Certifying the spin gap of a 12-site piece of the triangular lattice in the Hubbard model

The sites, with one orbital each, lie on a triangular grid:

   1       2   3
 4   5   6   7   8   9
  10      11      12

The 18 nearest-neighbour bonds are 2–3, 4–5–6–7–8–9, 1–4, 1–5, 2–6, 2–7, 3–7, 3–8, 4–10, 5–10, 6–11, 7–11, 8–12 and 9–12. The Hamiltonian is H = −t Σ hᵢⱼ + U Σ nᵢ↑nᵢ↓, where hᵢⱼ = Σσ (c†ᵢσ cⱼσ + h.c.) hops along a bond. Here t = 1 and U = 4, so energies are in units of t.

For 13 electrons in this finite lattice model, E(S) is the lowest energy with total spin S. Which spin lies lowest, and by how much?

Bounds are rounded outwards (lower ones down, upper ones up). Gaps and ratios come from the rounded numbers.

The one-electron levels are −3.4027, −2.6285, −1.8999, −0.7052, 0, 0.1143, 0.7814, 1, 1.2967, 1.4448, 1.9077 and 2.0915, so 13 free electrons leave an open shell, with one in the orbital at 0.7814. Site by site, the frontier orbital is (0.08, 0.42, −0.14, 0.46, −0.53, −0.22, 0.02, −0.34, 0.19, 0.08, 0.25, 0.19) at 0.7814. The table has the first four of the six possible spins.

S | multiplets | free electrons | E(S) ≤ (Lanczos vector)
1/2 | 339,768 | −16.26 | −4.883
3/2 | 283,140 | −15.38 | −4.704
5/2 | 94,380 | −14.08 | −4.252
7/2 | 13,728 | −11.93 | −3.534

The trial states suggest Δ = E(3/2) − E(1/2) ≈ 0.179, but a positive lower bound on Δ needs a lower bound on E(3/2) above −4.883. We minimize ⟨H⟩ over moments for which ⟨A†B⟩ is a positive semidefinite matrix, and verify the dual solution in interval arithmetic. The sector enters as ⟨A†Z⟩ = 0 for Z = Σnᵢ − 13 and the total Sᶻ − S and S⁺, which annihilate a multiplet's top state. Moments are averaged over the four permutations of the sites that preserve H. Rung 0 draws A and B from 1, cᵢσ, nᵢ, nᵢ↑nᵢ↓, cᵢ↑cᵢ↓ and the spins Sᵢ, and each later rung adds a family, all together with adjoints, spin-rotated images and i ↔ j.

rung | added | moments | seconds | E(1/2) ≥ | E(3/2) ≥ | Δ ≥ | Δ ≤
0 | – | 635 and 635 | 0.6 | −12.056 | −11.186 | −6.303 | 7.352
1 | nᵢ↓cᵢ↑ on the 12 sites | 913 and 913 | 1.1 | −7.019 | −6.643 | −1.760 | 2.315
2 | Sᶻᵢcⱼ↑ + S⁻ᵢcⱼ↓ on the 18 bonds | 2652 and 2652 | 19 | −5.765 | −5.514 | −0.631 | 1.061

No rung proves Δ > 0: the last leaves 0.810 between the bounds on E(3/2), which is 4.5 times the expected gap. The differences of each rung's two lower bounds, 0.376 and 0.251 from rung 1 on, are only estimates. At rung 1, a rotation-invariant mixture with only ⟨S²⟩ ≥ 15/4 has 486 moments and gives E(3/2) ≥ −7.067, a loss of 0.424. Keeping Sᶻ = 3/2 but dropping the condition on S⁺ gives −6.643, with no loss at these digits.

Some uncertified moments at rung 2, beside the symmetry-averaged trial states', are:

moment | S = 1/2, optimum | S = 1/2, trial | S = 3/2, optimum | S = 3/2, trial
⟨Sᶻ₁⟩ | 0.014 | −0.017 | 0.147 | 0.272
⟨Sᶻ₂⟩ | 0.052 | 0.091 | 0.149 | 0.265
⟨Sᶻ₃⟩ | 0.016 | −0.058 | 0.071 | −0.024
⟨Sᶻ₄⟩ | 0.081 | 0.195 | 0.171 | −0.029
⟨Sᶻ₅⟩ | 0.062 | 0.127 | 0.116 | 0.091
⟨Sᶻ₆⟩ | −0.004 | −0.020 | 0.019 | −0.008
⟨Sᶻ₇⟩ | 0.012 | −0.024 | 0.063 | 0.009
⟨Sᶻ₈⟩ | 0.005 | 0.141 | 0.022 | −0.010
⟨h₁₄⟩ | 0.879 | 0.793 | 0.806 | 0.947
⟨h₁₅⟩ | 0.696 | 0.665 | 0.709 | 0.517
⟨h₂₃⟩ | 0.884 | 0.987 | 0.832 | 0.812
⟨h₂₆⟩ | 0.830 | 0.898 | 0.759 | 0.662
⟨h₂₇⟩ | 0.400 | 0.247 | 0.448 | 0.395
⟨h₃₇⟩ | 0.653 | 0.598 | 0.616 | 0.697
⟨h₃₈⟩ | 0.768 | 0.825 | 0.740 | 0.817
⟨h₄₅⟩ | 0.446 | 0.645 | 0.437 | 0.236
electrons per orbital at 0.1143 | 1.598 | 1.640 | 1.432 | 1.493
electrons per orbital at 0.7814 | 0.991 | 0.962 | 0.959 | 1.116
electrons per orbital at 1.0000 | 0.634 | 0.275 | 0.788 | 1.000
electrons per orbital at 1.2967 | 0.384 | 0.316 | 0.476 | 0.304
electrons per orbital at 1.4448 | 0.249 | 0.311 | 0.326 | 0.289

For other values of U the first rungs give these lower bounds on Δ.

U | E(1/2) ≤ | E(3/2) ≤ | difference | rung 1 | rung 2
−8 | −54.869 | −49.287 | 5.582 | 3.363 | 3.778
−2 | −24.288 | −22.649 | 1.639 | 0.966 | 1.121
1 | −12.844 | −12.191 | 0.653 | 0.380 | 0.527
2 | −9.820 | −9.323 | 0.497 | −0.405 | 0.093
8 | 1.591 | 1.696 | 0.105 | −2.613 | −0.931
16 | 11.183 | 11.194 | 0.011 | −2.919 | −1.010